Two-electron density-matrix bounds for diborane (B₂H₆) with B1–H3 and B1–H4 and B2–H5 and B2–H6 at 2 Å, (8e, 8o)

The model geometry is D2h, with these bond lengths in Å: B1–H1, B1–H2, B2–H1, B2–H2 1.32; B1–H3, B1–H4, B2–H5, B2–H6 1.20. Angles: B2–H1–B1 83°, H3–B1–H1 109°. Dihedrals: B2–H1–B1–H2 0°, H3–B1–H1–B2 about 113°. From there B1–H3, B1–H4, B2–H5 and B2–H6 are set to 2 Å, the pieces moving rigidly. H is the Coulomb Hamiltonian of 8 electrons in the 8 natural orbitals of a ¹Ag CASSCF/cc-pVDZ solution, with 4 inner orbitals (2 ag, 1 b₁u, 1 b₂u) kept full. This finite model is defined by its integrals in double precision, and its lower bounds say nothing about the continuum.

Orbitals (D2h labels; main atomic weights):
1 (b₁u): σ(B–H); B 2s 41%, H3/H4/H5/H6 1s 38%
2 (b₃u): σ(B–H); B 2p 54%, H3/H4/H5/H6 1s 46%
3 (ag): σ(B–H); H3/H4/H5/H6 1s 52%, B 2p 25%
4 (b₂g): σ(B–H); H3/H4/H5/H6 1s 69%, B 2p 30%
5 (b₁u): σ*(B–H); H3/H4/H5/H6 1s 62%, B 2s 29%
6 (ag): σ*(B–H); H3/H4/H5/H6 1s 48%, B 2s 26%
7 (b₃u): σ*(B–H); H3/H4/H5/H6 1s 54%, B 2p 46%
8 (b₂g): σ*(B–H); B 2p 68%, H3/H4/H5/H6 1s 31%

The determinant Φ with occupations |22220000⟩ lies at −52.3650 hartree. E is H's lowest singlet eigenvalue, in millihartree (mEh) from there, and −E will be called the correlation energy. How closely does each positivity condition bound E, and what does it forbid?

Energy bounds are rounded outwards (lower ones down, upper ones up). The gaps and percentages that follow come from the printed numbers, and are rounded down where marked ≥.

⟨H⟩ is linear in the one- and two-electron density matrices (the moments), so its minimum under conditions that every state obeys is a lower bound, here certified in interval arithmetic. The minimizing moments are called the optimum. With annihilators a, occupations n = a†a and their total N, ⟨B†B⟩ ≥ 0 for any linear combination B of monomials aa (D), a†a† (Q) or a†a (G). For aaa (T1) or a†aa (T2), the three-electron terms cancel in ⟨B†B + BB†⟩ ≥ 0. The moments are spin-invariant, and obey the sum rules ⟨X(N − 8)⟩ = ⟨XS_z⟩ = 0 for X = 1 or a†a. So the 8 electrons form 10 singlet and 18 triplet pairs, as do the 8 holes. The 316 distinct moments fill blocks of these sizes.
operators | Ag | B₂g | B₁u | B₃u
D, Q, spin 0 | 12 | 8 | 8 | 8
D, Q, spin 1 | 4 | 8 | 8 | 8
G, spin 0 | 16 | 16 | 16 | 16
G, spin 1 | 16 | 16 | 16 | 16
T1, spin 1/2 | 42 | 42 | 42 | 42
T1, spin 3/2 | 14 | 14 | 14 | 14
T2, spin 1/2 | 128 | 128 | 128 | 128
T2, spin 3/2 | 56 | 56 | 56 | 56

H couples Φ by V = 81 mEh to a function with occupations |22111010⟩ that lies Δ = 688 above it, so those two alone reach about Δ/2 − √(V² + Δ²/4) = −9.4. Full CI (468 ¹Ag functions) gives a state Ψ with the leading weights |22220000⟩ 0.755, |22111010⟩ 0.026, |21211100⟩ 0.021, |12121100⟩ 0.019, |21120110⟩ 0.014, |22202000⟩ 0.013 and occupations 1.894, 1.872, 1.869, 1.825, 0.181, 0.142, 0.138, 0.078. Ψ proves E ≤ −167.979 and is numerically exact, so a lower bound's gap to that is its own slack. Among cheaper upper bounds, CISD (45 functions) gives −142, CISDT (149 functions) gives −144 and CISDTQ (319 functions) gives −166.13.

In the ladder, Pauli caps each spin orbital at one electron. An eigenvalue is the least value of a condition's mean square over B with coefficients of norm 1, and the last column has those below −10⁻⁵ of the next two conditions, at each optimum.
conditions | E ≥ | gap | gap over −E | seconds | eigenvalues
D | −2420 | 2252.021 | 1341% | 0.04 | Q −2.6, G −11
D+Pauli | −2257 | 2089.021 | 1244% | 0.04 | Q −1.0, G −5.9
DQ | −1404 | 1236.021 | 736% | 0.04 | G −3.0, T1 −0.50
DG | −180.29 | 12.311 | 7.3% | 0.07 | Q −0.047, T1 −0.044
DQG | −178.02 | 10.041 | 6.0% | 0.09 | T1 −0.030, T2 −0.041
DQG+T1 | −171.58 | 3.601 | 2.1% | 0.2 | T2 −0.0054
DQG+T2 | −168.501 | 0.522 | 0.31% | 1.1 | –
DQG+T1+T2 | −168.501 | 0.522 | 0.31% | 1.3 | –

D alone lets orbital 1 [σ(B–H)] hold 3.59 electrons, and Pauli closes 7.2% of the D gap.

The D+Pauli optimum violates Q, for example on orbitals 3, 4 [σ(B–H)]. For B = a†₃↑a†₄↑, B†B = (1−n₃↑)(1−n₄↑) = 1 − n₃↑ − n₄↑ + n₃↑n₄↑ has the mean 0.006 in Ψ, but −0.947 in that optimum. In all, Q closes 41% of the D+Pauli gap. Imposing this inequality alone gives E ≥ −2151, or 12% of the gain from Q. All of Q on these 2 orbitals gives E ≥ −2120, or 16% of that gain.

The DQ optimum violates G, for example on orbitals 1, 2, 3, 4 [σ(B–H)]. Take B₁ = a†₁↑a₄↓ and B₂ = a†₃↑a₂↓.
rounded mean of | Ψ | DQ
B₁†B₁ = (1−n₁↑)n₄↓ = n₄↓ − n₁↑n₄↓ | 0.035 | −0.229
B₂†B₂ = n₂↓(1−n₃↑) = n₂↓ − n₂↓n₃↑ | 0.048 | −0.244
B₁†B₂ = a†₄↓a₁↑a†₃↑a₂↓ = −a†₃↑a†₄↓a₂↓a₁↑ | −0.014 | 1.190
The last column's −0.244 for B₂ is already impossible, and the cross term makes it worse. For B = B₁ − B₂, ⟨B†B⟩ = −0.229 − 0.244 − 2×1.190 = −2.853, against 0.111 in Ψ. In all, G closes 99.2% of the DQ gap. Imposing this 2×2 block alone gains next to nothing. All of G on these 4 orbitals gains next to nothing.

The DG optimum violates Q, for example on orbitals 4 [σ(B–H)] and 5, 7 [σ*(B–H)]. Take B₁ = a†₇↑a†₇↓, B₂ = a†₅↑a†₅↓ and B₃ = a†₄↑a†₄↓.
rounded mean of | Ψ | DG
B₁†B₁ = (1−n₇↑)(1−n₇↓) = 1 − n₇↑ − n₇↓ + n₇↑n₇↓ | 0.884 | 0.899
B₂†B₂ = (1−n₅↑)(1−n₅↓) = 1 − n₅↑ − n₅↓ + n₅↑n₅↓ | 0.855 | 0.854
B₃†B₃ = (1−n₄↑)(1−n₄↓) = 1 − n₄↑ − n₄↓ + n₄↑n₄↓ | 0.036 | 0.041
B₁†B₂ = a₇↓a₇↑a†₅↑a†₅↓ = a†₅↑a†₅↓a₇↓a₇↑ | 0.022 | 0.030
B₁†B₃ = a₇↓a₇↑a†₄↑a†₄↓ = a†₄↑a†₄↓a₇↓a₇↑ | −0.090 | −0.128
B₂†B₃ = a₅↓a₅↑a†₄↑a†₄↓ = a†₄↑a†₄↓a₅↓a₅↑ | −0.114 | −0.173
For B = B₁ + B₂ + 5B₃, the last column gives ⟨B†B⟩ = 0.899 + 0.854 + 25×0.041 + 2×0.030 − 10×0.128 − 10×0.173 = −0.172, against 0.643 in Ψ. In all, Q closes 18% of the DG gap. Imposing this 3×3 block alone gains next to nothing. All of Q on these 3 orbitals gains next to nothing.

The DQG optimum violates T1, for example on orbitals 2, 3, 4 [σ(B–H)] and 5, 7 [σ*(B–H)]. Take B₁ = a₅↓a₃↑a₂↑ and B₂ = a₇↓a₄↑a₂↑ (braces are anticommutators).
rounded mean of | Ψ | DQG
{B₁†, B₁} = n₂↑n₃↑n₅↓ + (1−n₂↑)(1−n₃↑)(1−n₅↓) = 1 − n₂↑ − n₃↑ − n₅↓ + n₂↑n₃↑ + n₂↑n₅↓ + n₃↑n₅↓ | 0.046 | 0.071
{B₂†, B₂} = n₂↑n₄↑n₇↓ + (1−n₂↑)(1−n₄↑)(1−n₇↓) | 0.026 | −0.004
{B₁†, B₂} = [n₂↑ + (1−n₂↑)]a†₃↑a†₅↓a₇↓a₄↑ = a†₃↑a†₅↓a₇↓a₄↑ | −0.021 | −0.032
The last column's −0.004 for B₂ is already impossible, and the cross term makes it worse. For B = B₁ + 2B₂, ⟨B†B + BB†⟩ = 0.071 − 4×0.004 − 4×0.032 = −0.073, against 0.066 in Ψ. In all, T1 closes 64% of the DQG gap. Imposing this 2×2 block alone gives E ≥ −177.98, or 0.6% of the gain from T1. All of T1 on these 5 orbitals gives E ≥ −177.93, or 1.4% of that gain.

The DQG optimum violates T2, for example on orbitals 1, 2, 4 [σ(B–H)] and 5, 6, 7 [σ*(B–H)]. Take B₁ = a†₅↓a₇↓a₄↑, B₂ = a†₆↓a₇↓a₂↑ and B₃ = a†₁↑a₄↑a₂↑.
rounded mean of | Ψ | DQG
{B₁†, B₁} = n₄↑(1−n₅↓)n₇↓ + (1−n₄↑)n₅↓(1−n₇↓) = n₅↓ − n₄↑n₅↓ + n₄↑n₇↓ − n₅↓n₇↓ | 0.071 | 0.084
{B₂†, B₂} = n₂↑(1−n₆↓)n₇↓ + (1−n₂↑)n₆↓(1−n₇↓) | 0.066 | 0.028
{B₃†, B₃} = (1−n₁↑)n₂↑n₄↑ + n₁↑(1−n₂↑)(1−n₄↑) | 0.050 | 0.018
{B₁†, B₂} = −[n₇↓ + (1−n₇↓)]a†₄↑a†₆↓a₅↓a₂↑ = −a†₄↑a†₆↓a₅↓a₂↑ | −0.023 | −0.024
{B₁†, B₃} = −[n₄↑ + (1−n₄↑)]a†₁↑a†₇↓a₅↓a₂↑ = −a†₁↑a†₇↓a₅↓a₂↑ | 0.014 | 0.017
{B₂†, B₃} = [n₂↑ + (1−n₂↑)]a†₁↑a†₇↓a₆↓a₄↑ = a†₁↑a†₇↓a₆↓a₄↑ | 0.020 | 0.021
For B = B₁ + 2B₂ − 2B₃, the last column gives ⟨B†B + BB†⟩ = 0.084 + 4×0.028 + 4×0.018 − 4×0.024 − 4×0.017 − 8×0.021 = −0.064, against 0.227 in Ψ. In all, T2 closes 95% of the DQG gap. Imposing this 3×3 block alone gains next to nothing. All of T2 on these 6 orbitals gives E ≥ −177.65, or 3.9% of the gain from T2.

The DQG+T1 optimum violates T2, for example on orbitals 1, 2, 3, 4 [σ(B–H)] and 8 [σ*(B–H)]. Take B₁ = a†₂↓a₈↑a₄↑, B₂ = a†₁↓a₈↑a₃↑, B₃ = a†₃↓a₈↑a₁↑ and B₄ = a†₄↓a₈↑a₂↑.
rounded mean of | Ψ | DQG+T1
{B₁†, B₁} = (1−n₂↓)n₄↑n₈↑ + n₂↓(1−n₄↑)(1−n₈↑) = n₂↓ − n₂↓n₄↑ − n₂↓n₈↑ + n₄↑n₈↑ | 0.06016 | 0.06124
{B₂†, B₂} = (1−n₁↓)n₃↑n₈↑ + n₁↓(1−n₃↑)(1−n₈↑) | 0.05166 | 0.05439
{B₃†, B₃} = n₁↑(1−n₃↓)n₈↑ + (1−n₁↑)n₃↓(1−n₈↑) | 0.03733 | 0.03632
{B₄†, B₄} = n₂↑(1−n₄↓)n₈↑ + (1−n₂↑)n₄↓(1−n₈↑) | 0.03825 | 0.03235
{B₁†, B₂} = −[n₈↑ + (1−n₈↑)]a†₁↓a†₄↑a₃↑a₂↓ = −a†₁↓a†₄↑a₃↑a₂↓ | −0.01322 | −0.01256
{B₁†, B₃} = [n₈↑ + (1−n₈↑)]a†₃↓a†₄↑a₂↓a₁↑ = a†₃↓a†₄↑a₂↓a₁↑ | −0.01411 | −0.01557
{B₁†, B₄} = −[n₈↑ + (1−n₈↑)]a†₄↑a†₄↓a₂↓a₂↑ = −a†₄↑a†₄↓a₂↓a₂↑ | −0.02048 | −0.01883
{B₂†, B₃} = −[n₈↑ + (1−n₈↑)]a†₃↑a†₃↓a₁↓a₁↑ = −a†₃↑a†₃↓a₁↓a₁↑ | −0.01328 | −0.01292
{B₂†, B₄} = [n₈↑ + (1−n₈↑)]a†₃↑a†₄↓a₂↑a₁↓ = a†₃↑a†₄↓a₂↑a₁↓ | −0.01411 | −0.01557
{B₃†, B₄} = −[n₈↑ + (1−n₈↑)]a†₁↑a†₄↓a₃↓a₂↑ = −a†₁↑a†₄↓a₃↓a₂↑ | −0.01322 | −0.01256
For B = 3B₁ + 3B₂ + 4B₃ + 5B₄, the last column gives ⟨B†B + BB†⟩ = 9×0.06124 + 9×0.05439 + 16×0.03632 + 25×0.03235 − 18×0.01256 − 24×0.01557 − 30×0.01883 − 24×0.01292 − 30×0.01557 − 40×0.01256 = −0.01370, against 0.09809 in Ψ. In all, T2 closes 86% of the DQG+T1 gap. Imposing this 4×4 block alone gains next to nothing. All of T2 on these 5 orbitals gains next to nothing.

The optima's moments, here and above, are uncertified. In this selection, n with no arrow counts both spins, and S is an orbital's spin.
rounded mean of | Ψ | DQG+T1+T2 | DQG+T1 | DQG | DQ
n₁ | 1.894 | 1.894 | 1.893 | 1.887 | 1.000
n₂ | 1.872 | 1.871 | 1.870 | 1.872 | 1.000
n₃ | 1.869 | 1.868 | 1.863 | 1.858 | 1.000
n₄ | 1.825 | 1.822 | 1.815 | 1.800 | 1.000
n₅ | 0.181 | 0.184 | 0.192 | 0.201 | 1.000
n₆ | 0.142 | 0.143 | 0.143 | 0.146 | 1.000
n₇ | 0.138 | 0.140 | 0.147 | 0.152 | 1.000
n₈ | 0.078 | 0.078 | 0.078 | 0.085 | 1.000
a†₅↑a†₅↓a₄↓a₄↑ | −0.114 | −0.116 | −0.135 | −0.166 | 0.000
a†₇↑a†₇↓a₄↓a₄↑ | −0.090 | −0.091 | −0.096 | −0.116 | 0.000
a†₅↑a†₅↓a₃↓a₃↑ | −0.083 | −0.082 | −0.076 | −0.074 | 0.000
S₅·S₆ | −0.033 | −0.033 | −0.027 | −0.032 | 0.000
S₅·S₇ | −0.030 | −0.031 | −0.027 | −0.032 | −1.873

So −168.501 ≤ E ≤ −167.979. CISD provably holds at least 142/178.02 ≥ 79.7% of the correlation energy by DQG, and 142/168.501 ≥ 84.2% by DQG+T1+T2.